Contact forces on a line: energy bounds for AABBC with masses 1 : 3 : 1

Particles on a continuous line, at zero total momentum, have H = Σpᵢ²/2mᵢ − Σgᵢⱼ δ(xᵢ − xⱼ), with ħ = 1, masses m_A = 1, m_B = 3 and m_C = 1, and couplings g_AA = 1, g_AB = 2, g_AC = 2, g_BB = 3 and g_BC = 4. Like particles are bosons. Bound the bottom E of the spectrum of AABBC, and test its stability.

Bounds given as decimals are rounded outwards (lower ones down, upper ones up), and decimal values of ε down. Percentages come from the printed numbers.

Pairs. If the kinetic energy is shared out as Σaᵢⱼpᵢⱼ², with pᵢⱼ conjugate to xᵢ − xⱼ, each attractive pair contributes at least −g²/4a. With μ the reduced mass, the naive a = 1/(8μ) drops the pairs' overall motion, and Hall and Post's a = (mᵢ + mⱼ)/(2μΣm) does not. Their optimized version also mixes spectators' momenta into each pᵢⱼ (particles are numbered alphabetically). Percentages are gaps to the best upper bound, relative to its size.
The attractive pairs AA, AB, AC, BB and BC get a = (1/4, 1/6, 1/4, 1/12, 1/6) and E ≥ −1 + 4 × (−6) + 2 × (−4) − 27 + 2 × (−24) = −108 (126%), or a = (2/9, 8/27, 2/9, 2/9, 8/27) and E ≥ −9/8 + 4 × (−27/8) + 2 × (−9/2) − 81/8 + 2 × (−27/2) = −243/4 (27%). With p₁₂ = (p₁ − p₂)/2, p₁₃ = (p₁ − p₃)/2 − (7/24)p₂ − (5/16)(p₄ + p₅), p₁₅ = (p₁ − p₅)/2 − (9/58)p₂ − (5/29)(p₃ + p₄), p₃₄ = (p₃ − p₄)/2 and p₃₅ = (p₃ − p₅)/2 + (5/28)(p₁ + p₂ + p₄), the shares can be a = (0.16578, 0.23962, 0.27197, 0.22387, 0.36665), rounded down, and E ≥ −57.43 (20%).

Orderings. Cut space into the orderings of the particles, and split each contact's g into shares y and y′ for the two orderings that meet there. In one ordering, give the particles numbers u that step up by y from left to right. Completing the squares |∂ᵢΨ + 2mᵢuᵢΨ|², with Σmu shifted to 0, absorbs those shares and leaves the energy ε = −2[Σmu² − (Σmu)²/Σm], so E ≥ min ε. One choice is y = g/2. Another is Barta's, 2mᵢuᵢ = −∂ᵢ ln ψ for ψ = exp(−Σκᵢⱼ|xᵢ − xⱼ|) with κ = μg, and then ε is ψ's local energy. Mirror images are counted together.
Here κ = 1/2 (AA), 3/2 (AB), 1 (AC), 9/2 (BB) and 3 (BC).
ordering | ε for y = g/2 | 2mu from ψ | its ε
AABBC | −340/9 | −9/2, −7/2, −9/2, 9/2, 8 | −55
AABCB | −730/9 | −9/2, −7/2, −9/2, 2, 21/2 | −40
AACBB | −544/9 | −9/2, −7/2, −4, 3/2, 21/2 | −43
ABABC | −340/9 | −9/2, −15/2, −1/2, 9/2, 8 | −55
ABACB | −580/9 | −9/2, −15/2, −1/2, 2, 21/2 | −40
ABBAC | −292/9 | −9/2, −15/2, 3/2, 5/2, 8 | −55
ABBCA | −460/9 | −9/2, −15/2, 3/2, 6, 9/2 | −48
ABCAB | −604/9 | −9/2, −15/2, 0, 3/2, 21/2 | −39
ABCBA | −84 | −9/2, −15/2, 0, 15/2, 9/2 | −39
ACABB | −41 | −9/2, −6, −3/2, 3/2, 21/2 | −48
ACBAB | −460/9 | −9/2, −6, −3/2, 3/2, 21/2 | −48
BAABC | −340/9 | −21/2, −3/2, −1/2, 9/2, 8 | −55
BAACB | −580/9 | −21/2, −3/2, −1/2, 2, 21/2 | −40
BABAC | −292/9 | −21/2, −3/2, 3/2, 5/2, 8 | −55
BACAB | −52 | −21/2, −3/2, 0, 3/2, 21/2 | −39
BBAAC | −292/9 | −21/2, −3/2, 3/2, 5/2, 8 | −55
Halving is limited by ABCBA, where u = (0, 1, 3, 5, 6) and E ≥ −2[123 − 27²/9] = −84 (75%). Barta's choice is limited by AABBC, and gives E ≥ −55 (15%).

Best shares. Maximizing min ε, with y + y′ ≥ g at each contact, is a convex problem, whose solution is rounded here. The last column compares its multipliers with the orderings' probabilities in the best one-term trial state, each rounded so that they add up to 1.
ordering | y | ε | probability
AABBC | 0.5, 1.003, 1.5, 2.788 | −48.04 | 0.117 / 0.106
AABCB | 0.5, 1.022, 1.645, 1.212 | −48.03 | 0.070 / 0.071
AACBB | 0.5, −0.104, 2.355, 1.5 | −48.05 | 0.075 / 0.077
ABABC | 0.984, 0.997, 1.038, 2.741 | −48.02 | 0.079 / 0.072
ABACB | 0.996, 0.978, 1.14, 1.259 | −48.05 | 0.046 / 0.048
ABBAC | 0.99, 1.5, 0.962, 2.349 | −48.04 | 0.097 / 0.094
ABBCA | 1.002, 1.5, 2.571, −0.349 | −48.04 | 0.143 / 0.148
ABCAB | 0.99, 1.495, 0.86, 1.004 | −48.03 | 0.047 / 0.053
ABCBA | 0.996, 1.429, 1.429, 0.996 | −48.03 | 0.056 / 0.062
ACABB | −0.307, 2.104, 0.954, 1.5 | −48.03 | 0.061 / 0.063
ACBAB | −0.314, 2.505, 1.046, 0.998 | −48.04 | 0.061 / 0.063
BAABC | 1.016, 0.5, 1.038, 2.703 | −48.02 | 0.033 / 0.031
BAACB | 1.004, 0.5, 1.081, 1.297 | −48.06 | 0.020 / 0.021
BABAC | 1.01, 1.01, 0.962, 2.314 | −48.06 | 0.042 / 0.040
BACAB | 1.01, 0.919, 0.919, 1.01 | −48.04 | 0.010 / 0.011
BBAAC | 1.5, 0.99, 0.5, 2.307 | −48.04 | 0.043 / 0.040
So E ≥ −48.06, and with six decimals in y, E ≥ −48.04 (0.33%, 0.1 s).

Upper bounds. The state exp(−Σ c × gap between neighbours) is continuous if each rate c depends only on the two groups that the gap separates, and an ordering then has weight Π1/c, as does its mirror image.
Barta's ψ has c = 9/2 (A|ABBC), 21/2 (B|AABC), 8 (C|AABB), 8 (AA|BBC), 12 (AB|ABC), 21/2 (AC|ABB), 12 (BB|AAC) and 25/2 (BC|AAB), and the weighted mean of its ε gives E ≤ −47.66. Rates (4.7, 11, 7.4, 8.2, 12, 10, 12, 13) give −47.72, and a sum of six such terms gives −47.88 (11 s).

Result. The same method bounds the fragments, whose energies are the break-up thresholds. For the whole cluster, −48.04 ≤ E ≤ −47.88. The thresholds obey E(ABBC) ≥ −35.53, E(BBC) + E(AA) ≥ −25.63, E(AABB) ≥ −19.00 and E(AABC) ≥ −16.55, and the rest are no lower than the last, so AABBC is stable by at least 12.